The mixture A₅B₂C in a three-dimensional trap, with Coulomb forces

Five bosons A of mass 1, two bosons B of mass 3 and one particle C of mass 2 move in ℝ³, each with p²/2m + ½mx² (ħ = ω = 1). A pair at distance r has V = 1/r for AA, V = 0.5/r for AB, V = 0.5/r for AC, V = 0.25/r for BB and V = 0.25/r for BC. E is the ground-state energy.

Bounds, including those on the pairs' levels, are rounded outwards (lower ones down, upper ones up). The gap and its percentage come from the printed numbers.

The total mass is 5 + 6 + 2 = 13. Post's identity makes H − 3/2 a sum of pair terms ½wp² + ½kr² + V, with k = mm′/13 and w = (m + m′)²/(13mm′). Bazley's projection certifies their levels.
pair | number | k | w | √(wk) | first order | level ≥
AA | 10 | 1/13 | 4/13 | 0.15385 | 0.2308 + 0.7979 | 0.7771
AB | 10 | 3/13 | 16/39 | 0.30769 | 0.4615 + 0.4886 | 0.8773
AC | 5 | 2/13 | 9/26 | 0.2308 | 0.3462 + 0.4607 | 0.7255
BB | 1 | 9/13 | 4/13 | 0.4615 | 0.6923 + 0.3455 | 1.0100
BC | 2 | 6/13 | 25/78 | 0.3846 | 0.5769 + 0.3090 | 0.8595
So E ≥ 1.5 + 10 × 0.7771 + 10 × 0.8773 + 5 × 0.7255 + 1.0100 + 2 × 0.8595 = 24.4005.

The internal kinetic energy of A₅ and B₂ can be reshared, since any normalized mix of pᵢ − P/N, pⱼ − P′/N′ and two species' relative momentum is conjugate to r, with P and P′ their total momenta. A share s from N bosons of total mass M gives like pairs w = 4s/M, and n unlike pairs √w = Σ√(s(N − 1)²/Mn) + √((M + M′)²/13MM′n). A gives 0.32 (was 5/13) to AA, 0.52 (was 6/13) to AB and 0.16 (was 2/13) to AC; B gives 0.33 (was 5/13) to AB, 0.51 (was 6/13) to BB and 0.16 (was 2/13) to BC (0.88 s to optimize).
pair | w, rounded down | √(wk) | first order | level ≥
AA | 0.32 × 4/5 ≥ 0.25600 | 0.1403 | 0.2105 + 0.8354 | 0.7644
AB | [√(0.52 × 8/25) + √(0.33 × 1/60) + √(121/3900)]² ≥ 0.43325 | 0.3162 | 0.4743 + 0.4820 | 0.8866
AC | [√(0.16 × 16/25) + √(49/650)]² ≥ 0.35350 | 0.2332 | 0.3498 + 0.4582 | 0.7281
BB | 0.51 × 2/3 ≥ 0.34000 | 0.48516 | 0.7277 + 0.3370 | 1.0393
BC | [√(0.16 × 1/12) + √(8/39)]² ≥ 0.32305 | 0.3861 | 0.5792 + 0.3084 | 0.8613
Now E ≥ 1.5 + 10 × 0.7644 + 10 × 0.8866 + 5 × 0.7281 + 1.0393 + 2 × 0.8613 = 24.4124.

From above take exp(−½Σar²), with a = 0.01 for AA, 0.17 for AB, 0.1 for AC, 0.56 for BB and 0.37 for BC. A pair has ⟨r²⟩ = (3/2)R and ⟨1/r⟩ = 2/√(πR), where R is its resistance in a network of conductances a. Modes within A have stiffness 5 × 0.01 + 2 × 0.17 + 1 × 0.1 = 0.49 and within B have stiffness 5 × 0.17 + 2 × 0.56 + 1 × 0.37 = 2.34. Energies are rounded up.
pair | R | (3/4)a(1/m + 1/m′) | (3/4)kR | ⟨V⟩ | all such pairs
AA | 2/0.49 ≈ 4.0816 | 0.0150 | 0.2355 | 0.5586 | 8.0910
AB | (4/5)/0.49 + (1/2)/2.34 + 1/1.9984 ≈ 2.3467 | 0.1700 | 0.4062 | 0.3683 | 9.4450
AC | (4/5)/0.49 + 1/1.016 ≈ 2.617 | 0.1125 | 0.3020 | 0.3488 | 3.8165
BB | 2/2.34 ≈ 0.8547 | 0.2800 | 0.4438 | 0.3052 | 1.0290
BC | (1/2)/2.34 + 1/1.1264 ≈ 1.1015 | 0.2313 | 0.3813 | 0.2688 | 1.7628
With the centre of mass, E ≤ 25.6443.

So 24.4124 ≤ E ≤ 25.6443. The gap 1.2319 is 10% of the trial state's Σ|⟨V⟩| = 11.9, and resharing gained little. Gaussians of the unrounded widths overshoot the reshared levels by totals of 0.7674 for AA, 0.2636 for AB, 0.1200 for AC, 0.0081 for BB and 0.0175 for BC, leaving 0.0553 for the trial state's extra kinetic energy and rounding.

Scaling every V gives:
V for AB | A's share to AB | Post | reshared | upper
0.1/r | 0.53 | 14.995 | 15.011 | 15.097
2/r | 0.48 | 48.495 | 48.495 | 54.532